Gap of a valence-bond solid of spins 5/2, 2 and 7/2

An infinite chain repeats the sites A, B, C, of spins 5/2, 2, 7/2. H = Σhᵢ has 4P(9/2) on AB, P(7/2) + P(9/2) + P(11/2) on BC and P(3) + P(4) + P(5) + P(6) on CA, where P(J) projects two neighbours on total spin J. Bound the bulk gap Δ.

All bounds are rounded outwards (lower ones down, upper ones up). The percentage width comes from the printed bounds, as does the percentage after “at least”, which is rounded down.

The ground state Ω has n = 1, 3, 4 spin-½ singlets on AB, BC, CA, which caps J at 7/2, 5/2, 2, and is unique by the AKLT argument. With x = Sᵢ·Sᵢ₊₁:
AB: J = 1/2, 3/2, 5/2, 7/2, 9/2 has x = −7, −11/2, −3, 1/2, 5, so h = (x + 7)(2x + 11)(x + 3)(2x − 1)/4536
BC: J = 3/2, 5/2, 7/2, 9/2, 11/2 has x = −9, −13/2, −3, 3/2, 7, so h = (x + 9)(2x + 13)(2x² − 21x + 63)/6048
CA: J = 1, 2, 3, 4, 5, 6 has x = −45/4, −37/4, −25/4, −9/4, 11/4, 35/4, so h = −(4x + 45)(4x + 37)(128x³ − 1424x² + 3488x − 12285)/29030400

Upper bounds. The single mode ΣuᵢSᵢᶻΩ is orthogonal to Ω. Sᵢᶻ raises a bond's total spin J by at most 1, so the bond costs K|uᵢ − uᵢ₊₁|², with K the product of the top J's probability, the mean squared matrix element and the first penalty. Correlations are ⟨SᵢᶻSⱼᶻ⟩ = (Sᵢ+1)(Sⱼ+1)/3 times −n/(n+2) for each bond between.
bond | J: probability | squared element | K | −n/(n+2)
AB | 1/2: 4/25, 3/2: 7/25, 5/2: 8/25, 7/2: 6/25 | 7/2 → 9/2: 25/54 | 4/9 | −1/3
BC | 3/2: 16/25, 5/2: 9/25 | 5/2 → 7/2: 25/21 | 3/7 | −3/5
CA | 1: 5/8, 2: 3/8 | 2 → 3: 16/9 | 2/3 | −2/3
For uᵢ = (−1)ⁱ a cell has energy 388/63 and squared norm 512/13, so Δ ≤ 1261/8064. Multiplying uᵢ by 1, 2, 6 on A, B, C changes these to 1346/21 and 23761/52, so Δ ≤ 0.141. Optimizing a plane wave that alters Ω's matrix-product tensors on 1, 2 sites (27, 136 parameters, 0.07 s) gives Δ ≤ 0.141, 0.117 at a phase per cell of π. On 1 site, waves with Sᶻ = 0, 1, 2 give 0.141, 0.141, 0.515.

On three sites the penalized spins of the two bonds overlap by 6j symbols. The lowest sectors of h₁ + h₂ with several states in which both bonds can be penalized:
sites | total spin | bond spins | overlaps | least nonzero level
ABC | 2 | 9/2 × 7/2,9/2 | [[√110/42,1/21]] | (E − 1)(147E² − 735E + 550) = 0, E = 0.9162
ABC | 3 | 9/2 × 7/2,9/2,11/2 | [[2√22/21,10√11/231,√77/462]] | (E − 1)²(441E² − 2205E + 1375) = 0, E = 0.7302
ABC | 4 | 9/2 × 7/2,9/2,11/2 | [[2√390/63,10√429/693,√165/198]] | (E − 1)²(1323E² − 6615E + 2717) = 0, E = 0.4515
ABC | 5 | 9/2 × 7/2,9/2,11/2 | [[√910/42,5√11/33,√110/66]] | (E − 1)²(63E² − 315E + 52) = 0, E = 0.1709
BCA | 1 | 7/2 × 3 | [[2√21/21]] | 21E² − 42E + 17 = 0, E = (21 − 2√21)/21
BCA | 2 | 7/2,9/2 × 3,4 | [[√210/21,√66/21], [√231/42,√15/42]] | 686E⁴ − 2744E³ + 3591E² − 1694E + 165 = 0, E = 0.1296
BCA | 3 | 7/2,9/2,11/2 × 3,4,5 | [[√7/14,11√165/210,√110/35], [5√14/28,89√330/4620,4√55/385], [√2/6,√(3/770),1/√13860]] | (E − 2)(57624E⁴ − 230496E³ + 333494E² − 205996E + 45375) = 0, E = 0.5390
BCA | 4 | 7/2,9/2,11/2 × 3,4,5,6 | [[−11√1155/630,47√33/770,31√42/315,2√2145/495], [17√42/252,183√30/1540,29√1155/3465,√78/198], [√2730/90,3√78/110,√3003/990,√30/990]] | (E − 1)(E − 2)²(5292E² − 10584E + 5225) = 0, E = 0.8875
CAB | 1 | 3 × 9/2 | [[√6/18]] | 27E² − 135E + 106 = 0, E = (45 − √753)/18
CAB | 2 | 3,4 × 9/2 | [[√231/42], [√15/42]] | (E − 1)(147E² − 735E + 506) = 0, E = 0.8243
CAB | 3 | 3,4,5 × 9/2 | [[√154/21], [√30/21], [√5/42]] | (E − 1)²(147E² − 735E + 341) = 0, E = 0.5175
CAB | 4 | 3,4,5,6 × 9/2 | [[√2002/63], [√1430/77], [√455/126], [√22/198]] | (E − 1)³(3969E² − 19845E + 3575) = 0, E = 0.1872
Over all sectors, listed or not, the nonzero levels are at least 0.1709 on ABC; 0.1295 on BCA; 0.1871 on CAB. As H² ≥ Σ(hᵢ + hᵢ₊₁)² − Σhᵢ², and h² is at most its largest weight times h, H² ≥ γH holds with γ, set by AB, equal to 0.1871 + 0.1709 − 4, which is not positive.

Lower bounds. Let εₘ be the least nonzero level of m consecutive terms with open ends. Terms more than 1 apart commute, so their products are ≥ 0, and ‖h‖ ≤ 4. Squaring the block and adding its translates, as Knabe did, then gives Δ ≥ (mεₘ − 4)/(m − 1), which no length below makes positive. More flexibly, a semidefinite program makes Σᵢⱼhᵢhⱼ/(m − |i − j|) − γΣhᵢ/m + Y⊗1 − 1⊗Y ≥ 0 on the block, where Y acts on the excited states of m − 1 terms, within each total spin. Over all translates Y cancels and only distant products are missing, so H² ≥ γH and Δ ≥ γ.
m | largest matrix | εₘ ≥ | its total spin and sites | unknowns in Y | γ | seconds
2 | 5 | 0.1295 | 2, BCA | 8 | fails (≈ −1.1) | 0.08
3 | 27 | 0.1274 | 5/2, ABCA | 166 | fails (≈ −0.078) | 0.4
4 | 140 | 0.1217 | 9/2, ABCAB | 4401 | 0.0864 | 23

What mattered at m = 4. Each version of that inequality is limited by a worst block state (uncertified), whose products at distance 0, 1, … add up to about the best γ, in units of its energy. With Y = 0 it has 7, 42, 44, 7% of its energy on successive terms, whereas Y forces equal shares, on average over where the block starts.
version | % of its energy in the leading parts of h | products by distance | γ
Y = 0 | CA(3): 36, BC(7/2): 36, AB(9/2): 14, CA(4): 7, the rest: 7 | 1.424, −1.845, 0.186, 0.001 | none
no products beyond distance 1 | CA(3): 32, BC(7/2): 32, AB(9/2): 19, CA(4): 8, the rest: 9 | 1.561, −1.820 | none
full | CA(3): 41, BC(7/2): 40, AB(9/2): 11, CA(4): 4, the rest: 4 | 1.3157, −1.3859, 0.1472, 0.0095 | 0.0864

So 0.0864 ≤ Δ ≤ 0.117, a width of 26% of the upper bound. The bound from the best explicit u above is too high by at least 20%.